Density-matrix bounds for ketene (H₂CCO) as the C1–C2 bond stretches, (8e, 8o)

The model geometry is planar C2v, with these bond lengths in Å: C1–C2 1.32; C2–O 1.16; C1–H1, C1–H2 1.09. Angles: C1–C2–O 180°, H1–C1–C2 120°. From there C1–C2 is set to r = 1.1, 1.32, 1.6, 1.9, 2.2, 2.6 and 3.3 Å, the pieces moving rigidly. At each point H is the Coulomb Hamiltonian of 8 electrons in the 8 natural orbitals of a ¹A₁ CASSCF/def2-SVP solution, with 7 inner orbitals (5 a₁, 1 b₁, 1 b₂) kept full. This finite model is defined by its integrals in double precision, and its lower bounds say nothing about the continuum.

Orbitals at 1.32 Å (C2v labels; main atomic weights):
1 (a₁): σ(C1–C2, C2–O); C2 2s 40%, O 2p 30%
2 (a₁): σ(C1–C2, C2–O); C2 2p 41%, O 2p 35%
3 (b₁): π(C1–C2); C1 2p 62%, C2 2p 35%
4 (b₂): in-plane π(C2–O); O 2p 67%, C2 2p 31%
5 (b₂): in-plane π*(C2–O); C2 2p 61%, O 2p 30%
6 (b₁): π*(C1–C2, C2–O); C2 2p 51%, C1 2p 36%
7 (a₁): σ*(C1–C2, C2–O); C2 2s 53%, C1 2p 13%, O 2p 13%
8 (a₁): σ*(C1–C2, C2–O); C2 2p 40%, C1 2p 16%, C1 2s 15%, non-valence 10%

E(r) is H's lowest singlet eigenvalue, in millihartree (mEh) from −151.604 hartree. The correlation energy will mean its depth below the restricted Hartree–Fock solution of H that is reached from Φ, the closed-shell determinant of these orbitals with most weight in that state. How do the lower bounds hold up along this path, and do MP2 or coupled cluster fall below them?

Energy bounds are rounded outwards (lower ones down, upper ones up), and MP2, CCSD and CCSD(T) energies towards E. The bounds' gaps, and the percentages that follow, come from the printed numbers.

⟨H⟩ is linear in the one- and two-electron density matrices (the moments), so its minimum under conditions that every state obeys is a lower bound, here certified in interval arithmetic. The minimizing moments are called the optimum. With annihilators a, occupations n = a†a and their total N, ⟨B†B⟩ ≥ 0 for any linear combination B of monomials aa (D), a†a† (Q) or a†a (G). For aaa (T1) or a†aa (T2), the three-electron terms cancel in ⟨B†B + BB†⟩ ≥ 0. The moments are spin-invariant, and obey the sum rules ⟨X(N − 8)⟩ = ⟨XS_z⟩ = 0 for X = 1 or a†a.

Full CI gives the trial state Ψ (¹A₁), which is numerically exact, so the gaps below are the lower bounds' own slack.
r | natural occupations | weight of Φ | correlation energy | E ≤
1.1 Å | 1.99 1.98 1.97 1.95 0.05 0.03 0.02 0.01 | 0.95 | 102 | −21.707
1.32 Å | 1.98 1.98 1.95 1.95 0.05 0.05 0.02 0.01 | 0.93 | 118 | −118.157
1.6 Å | 1.98 1.96 1.95 1.91 0.09 0.06 0.04 0.02 | 0.90 | 136 | −70.863
1.9 Å | 1.98 1.94 1.93 1.87 0.12 0.08 0.06 0.02 | 0.87 | 143 | 14.674
2.2 Å | 1.98 1.95 1.91 1.57 0.42 0.09 0.06 0.02 | 0.72 | 131 | 77.636
2.6 Å | 1.99 1.96 1.96 1.79 0.21 0.05 0.03 0.02 | 0.85 | 106 | 57.691
3.3 Å | 1.98 1.96 1.96 1.90 0.10 0.05 0.03 0.02 | 0.90 | 101 | 33.927

Lower bounds, with each gap as a share of the correlation energy:
r | DQ | DQG | DQG+T1 | DQG+T1+T2
1.1 Å | −327 (299%) | −32.18 (10%) | −24.55 (2.8%) | −21.960 (0.25%)
1.32 Å | −481 (307%) | −131.22 (11%) | −121.74 (3.0%) | −118.534 (0.32%)
1.6 Å | −521 (331%) | −87.96 (13%) | −75.83 (3.7%) | −71.552 (0.51%)
1.9 Å | −631 (452%) | −7.3 (15%) | 7.98 (4.7%) | 13.509 (0.81%)
2.2 Å | −718 (607%) | 50.8 (20%) | 69.26 (6.4%) | 76.311 (1.0%)
2.6 Å | −725 (738%) | 48.32 (8.8%) | 55.04 (2.5%) | 57.484 (0.20%)
3.3 Å | −777 (803%) | 27.25 (6.6%) | 32.118 (1.8%) | 33.801 (0.12%)
mean seconds | 0.1 | 0.2 | 0.6 | 3.2

Next is the DQG optimum, uncertified. An eigenvalue is the least value of a condition's mean square over B with coefficients of norm 1 (– if above −10⁻⁵).
r | DQG gap | largest difference from Ψ's occupations | T1 eigenvalue | T2 eigenvalue | gap closed by T1
1.1 Å | 10.473 | 0.0054 | −0.0043 | −0.0064 | 73%
1.32 Å | 13.063 | 0.0076 | −0.0068 | −0.0097 | 73%
1.6 Å | 17.097 | 0.012 | −0.012 | −0.016 | 71%
1.9 Å | 21.974 | 0.022 | −0.015 | −0.023 | 70%
2.2 Å | 26.836 | 0.032 | −0.027 | −0.031 | 69%
2.6 Å | 9.371 | 0.028 | −0.017 | −0.030 | 72%
3.3 Å | 6.677 | 0.0081 | −0.014 | −0.030 | 73%

At 1.32 Å, Ψ has the leading weights |22220000⟩ 0.933, |22202000⟩ 0.019, |22020200⟩ 0.018 (digits are occupations of that point's natural orbitals, in order). The DQG optimum violates T1, for example on orbitals 2 [σ(C1–C2, C2–O)] and 7, 8 [σ*(C1–C2, C2–O)]. For B = a₈↑a₇↑a₂↑ (braces are anticommutators), {B†, B} = n₂↑n₇↑n₈↑ + (1−n₂↑)(1−n₇↑)(1−n₈↑) = 1 − n₂↑ − n₇↑ − n₈↑ + n₂↑n₇↑ + n₂↑n₈↑ + n₇↑n₈↑ has the rounded mean 0.000 in Ψ, but −0.003 in that optimum. Alone, this inequality gives E ≥ −130.39, closing 6.4% of the gap.

That optimum also violates T2, for example on orbitals 1 [σ(C1–C2, C2–O)], 3 [π(C1–C2)] and 4 [in-plane π(C2–O)]. Take B₁ = a†₄↓a₃↑a₁↑ and B₂ = a†₁↓a₄↑a₃↑.
rounded mean of | Ψ | DQG
{B₁†, B₁} = n₁↑n₃↑(1−n₄↓) + (1−n₁↑)(1−n₃↑)n₄↓ = n₄↓ + n₁↑n₃↑ − n₁↑n₄↓ − n₃↑n₄↓ | 0.0232 | 0.0236
{B₂†, B₂} = (1−n₁↓)n₃↑n₄↑ + n₁↓(1−n₃↑)(1−n₄↑) | 0.0045 | −0.0006
{B₁†, B₂} = [n₃↑ + (1−n₃↑)]a†₁↑a†₁↓a₄↓a₄↑ = a†₁↑a†₁↓a₄↓a₄↑ | 0.0035 | 0.0079
The last column's −0.0006 for B₂ is already impossible, and the cross term makes it worse. For B = B₁ − 2B₂, ⟨B†B + BB†⟩ = 0.0236 − 4×0.0006 − 4×0.0079 = −0.0104, against 0.0272 in Ψ. Alone, this 2×2 block gains next to nothing.

At 2.2 Å, where the DQG gap is largest in mEh, Ψ has the leading weights |22220000⟩ 0.720, |22202000⟩ 0.167, |22111100⟩ 0.055. The DQG optimum violates T1, for example on orbitals 3 [σ(C1–C2)], 4 [π(C1–C2)], 5 [σ*(C1–C2)] and 6 [π*(C1–C2, C2–O)]. Take B₁ = a₅↑a₄↓a₄↑ and B₂ = a₆↑a₄↑a₃↓.
rounded mean of | Ψ | DQG
{B₁†, B₁} = n₄↑n₄↓n₅↑ + (1−n₄↑)(1−n₄↓)(1−n₅↑) = 1 − n₄↑ − n₄↓ − n₅↑ + n₄↑n₄↓ + n₄↑n₅↑ + n₄↓n₅↑ | 0.013 | 0.005
{B₂†, B₂} = n₃↓n₄↑n₆↑ + (1−n₃↓)(1−n₄↑)(1−n₆↑) | 0.008 | 0.000
{B₁†, B₂} = −[n₄↑ + (1−n₄↑)]a†₄↓a†₅↑a₆↑a₃↓ = −a†₄↓a†₅↑a₆↑a₃↓ | −0.009 | −0.014
In the last column B₂ has a mean square of about zero, which by Cauchy–Schwarz leaves no room for such a cross term. For B = B₁ + B₂, ⟨B†B + BB†⟩ = 0.005 + 0.000 − 2×0.014 = −0.023, against 0.003 in Ψ. Alone, this 2×2 block gives E ≥ 51.9, closing 4.1% of the gap.

That optimum also violates T2, for example on orbitals 2 [in-plane π(C2–O)], 4 [π(C1–C2)] and 7 [in-plane π*(C2–O)]. For B = a†₄↓a₇↑a₂↑, {B†, B} = n₂↑(1−n₄↓)n₇↑ + (1−n₂↑)n₄↓(1−n₇↑) = n₄↓ − n₂↑n₄↓ + n₂↑n₇↑ − n₄↓n₇↑ has the mean 0.002 in Ψ, but −0.011 in that optimum. Alone, this inequality gives E ≥ 51.1, closing 1.1% of the gap.

At 3.3 Å, Ψ has the leading weights |22220000⟩ 0.905, |22202000⟩ 0.048, |22020200⟩ 0.016. The DQG optimum violates T1, for example on orbitals 3 [in-plane π(C2–O)], 4 [on C1] and 5 [C1 2pπ]. Take B₁ = a₄↓a₄↑a₃↑ and B₂ = a₅↓a₅↑a₃↑.
rounded mean of | Ψ | DQG
{B₁†, B₁} = n₃↑n₄↑n₄↓ + (1−n₃↑)(1−n₄↑)(1−n₄↓) = 1 − n₃↑ − n₄↑ − n₄↓ + n₃↑n₄↑ + n₃↑n₄↓ + n₄↑n₄↓ | 0.929 | 0.954
{B₂†, B₂} = n₃↑n₅↑n₅↓ + (1−n₃↑)(1−n₅↑)(1−n₅↓) | 0.071 | 0.039
{B₁†, B₂} = [n₃↑ + (1−n₃↑)]a†₄↑a†₄↓a₅↓a₅↑ = a†₄↑a†₄↓a₅↓a₅↑ | −0.219 | −0.221
In the last column the cross term's size exceeds the Cauchy–Schwarz limit √(0.954×0.039) = 0.193. For B = B₁ + 4B₂, ⟨B†B + BB†⟩ = 0.954 + 16×0.039 − 8×0.221 = −0.190, against 0.313 in Ψ. Alone, this 2×2 block gains next to nothing.

MP2, CCSD (iterated from the CISD amplitudes) and CCSD(T) are floating-point values for the same H, on the restricted Hartree–Fock solution that Φ relaxes to.
r | HOMO–LUMO gap (hartree) | MP2 | CCSD | CCSD(T)
1.1 Å | 0.85 | −1.7 | −21.16 | −21.47
1.32 Å | 0.73 | −93.9 | −117.31 | −117.80
1.6 Å | 0.57 | −40.2 | −68.87 | −70.07
1.9 Å | 0.47 | 57.7 | 19.7 | 16.58
2.2 Å | 0.39 | 133.3 | 80.3 | 77.765
2.6 Å | 0.48 | 96.3 | 58.67 | 57.96
3.3 Å | 0.59 | 66.3 | 34.72 | 34.17
All the values shown lie above the upper bounds, and so above E.

One point's lower bound and another's upper bound enclose E(3.3 Å) − E(1.32 Å), which the trial energies put at 152.084.
conditions | at least | at most | width over that
DQG | 27.25 − (−118.157) = 145.407 | 33.927 − (−131.22) = 165.147 | 13%
DQG+T1 | 32.118 − (−118.157) = 150.275 | 33.927 − (−121.74) = 155.667 | 3.5%
DQG+T1+T2 | 33.801 − (−118.157) = 151.958 | 33.927 − (−118.534) = 152.461 | 0.33%
DQG proves that 1.32 Å is the lowest of these points in this orbital space, whereas DQ cannot rule out 1.1 Å, 1.6 Å, 1.9 Å, 2.2 Å, 2.6 Å or 3.3 Å.